Certified bond orders and charges of 6-vinylfulvene in the Hubbard model

The molecule is C₈H₈, with the SMILES C=CC=C1C=CC=C1. Its eight carbons, numbered in that order, have one π orbital each, and the eight bonds are 1–2–…–8 and 4–8. The Hamiltonian is H = −Σ tᵢⱼhᵢⱼ + U Σ nᵢ↑nᵢ↓, where hᵢⱼ = Σσ (c†ᵢσ cⱼσ + h.c.) hops along a bond. The hopping tᵢⱼ is 0.9 on 2–3, 4–5, 4–8 and 6–7, and 1.1 on the other bonds, with U = 2.

Consider the lowest state of this finite lattice model with eight π electrons and total spin S = Sᶻ = 0, or the equal mixture if there are several. We bound its expectation values of 12 local operators X, such as h₁₂, n₅, n₃↑n₃↓ and S₁·S₂. A bond's order is ⟨hᵢⱼ⟩/2.

Bounds are rounded outwards (lower ones down, upper ones up). Ratios and percentages come from the printed numbers.

The Hückel levels are −2.139, −1.486, −0.788, −0.738, 0.284, 1.274, 1.638 and 1.955, so eight free electrons close a shell below a gap of 1.022. Atom by atom, the frontier orbitals are (0, 0, 0, 0, 0.59, 0.39, −0.39, −0.59) at −0.738 and (0.50, −0.13, −0.57, 0.25, 0.31, −0.29, −0.29, 0.31) at 0.284. A Lanczos vector of spin 0 over 4900 determinants shows that the lowest singlet has ⟨H⟩ ≤ −6.9119, against −6.2774 for the best determinant found, a correlation energy of 0.6345. So that singlet's ⟨X⟩ lies between the least and greatest values over all moments that obey its ceiling on ⟨H⟩, make ⟨A†B⟩ a positive semidefinite matrix, and have ⟨A†Z⟩ = 0 for Z = Σnᵢ − 8 and the total Sᶻ and S⁺. They are also invariant under spin rotations and the symmetry (5↔8, 6↔7). A and B run over 1, cᵢσ, nᵢ, nᵢ↑nᵢ↓, cᵢ↑cᵢ↓ and the spins Sᵢ and the families below, together with adjoints, spin-rotated images and i ↔ j.

level | added | moments | ⟨H⟩ ≥ | room under the ceiling | room/correlation energy | seconds for all X
1 | nᵢ↓cᵢ↑ on the 8 atoms | 188 | −7.2324 | 0.3205 | 51% | 1.4
2 | Sᶻᵢcⱼ↑ + S⁻ᵢcⱼ↓ on the 8 bonds; Sᶻᵢcₖ↑ + S⁻ᵢcₖ↓ on the 9 pairs i, k two bonds apart | 625 | −6.9584 | 0.0465 | 7.3% | 9.1
3 | c†ᵢσ cⱼσ′ and cᵢσ cⱼσ′ on the 8 bonds; nᵢcⱼ↑ on the 8 bonds; c†ⱼ↓cᵢ↑cᵢ↓ on the 8 bonds | 1472 | −6.9313 | 0.0194 | 3.1% | 58
4 | stationarity conditions, ⟨[H, A†B]⟩ = 0, true of any eigenstate, for A and B of the form cᵢ↑ or nᵢ↓cᵢ↑ | 1472 | −6.9287 | 0.0168 | 2.6% | 66

Each end of each interval on ⟨X⟩ has its own verified certificate.

X | free electrons | level 1 | level 2 | level 3 | level 4 | symmetry-averaged trial state
h₁₂ | 1.785 | [0.87, 1.97] | [1.43, 1.83] | [1.537, 1.787] | [1.631, 1.710] | 1.688
h₂₃ | 0.874 | [0.13, 1.54] | [0.51, 1.07] | [0.592, 0.951] | [0.705, 0.824] | 0.757
h₃₄ | 1.497 | [0.59, 1.81] | [1.28, 1.68] | [1.369, 1.622] | [1.451, 1.549] | 1.519
h₄₅ | 0.817 | [0.32, 1.20] | [0.53, 0.88] | [0.586, 0.809] | [0.659, 0.734] | 0.686
h₅₆ | 1.654 | [0.89, 1.84] | [1.41, 1.73] | [1.488, 1.687] | [1.549, 1.635] | 1.615
h₁₂ − h₄₅ | 0.968 | [−0.07, 1.46] | [0.66, 1.22] | [0.792, 1.145] | [0.917, 1.037] | 1.002
n₃ | 0.794 | [0.56, 1.33] | [0.76, 1.07] | [0.820, 1.012] | [0.895, 0.940] | 0.915
n₅ | 1.069 | [0.77, 1.27] | [0.948, 1.133] | [0.9800, 1.0982] | [1.0267, 1.0479] | 1.0402
n₃↑n₃↓ | 0.158 | [0.00, 0.39] | [0.065, 0.215] | [0.0884, 0.1851] | [0.1233, 0.1488] | 0.1356
n₅↑n₅↓ | 0.286 | [0.02, 0.34] | [0.127, 0.251] | [0.1485, 0.2284] | [0.1768, 0.1974] | 0.1909
S₁·S₂ | −0.299 | [−0.68, 0.68] | [−0.522, −0.344] | [−0.498, −0.384] | [−0.457, −0.426] | −0.446
S₄·S₅ | −0.063 | [−0.64, 0.64] | [−0.137, −0.019] | [−0.112, −0.036] | [−0.099, −0.044] | −0.064

Level 2 proves that bond 1–2 has a higher order than 4–5 and that the interaction lowers ⟨S₁·S₂⟩. Level 4 proves that the interaction lowers ⟨n₃↑n₃↓⟩, that atom 5 has a negative π charge and that atom 3 has a positive π charge. Subtracting level 4's intervals of h₁₂ and h₄₅ would give [0.897, 1.051], 1.28 times as wide as bounding the difference itself. Stationarity narrows the intervals by 28% for S₄·S₅ up to 82% for n₅.

A worse trial state raises the ceiling. At level 3 the interval for h₄₅ then grows like this:

ceiling raised by | room | interval | width/√room
0 | 0.0194 | [0.586, 0.809] | 1.6
0.02 | 0.0394 | [0.536, 0.854] | 1.6
0.06 | 0.0794 | [0.466, 0.915] | 1.6
0.3 | 0.3194 | [0.220, 1.104] | 1.6

From the first row to the third, the width goes as the room to the power 0.50, near the ½ expected if the least energy at fixed ⟨X⟩ is quadratic in ⟨X⟩.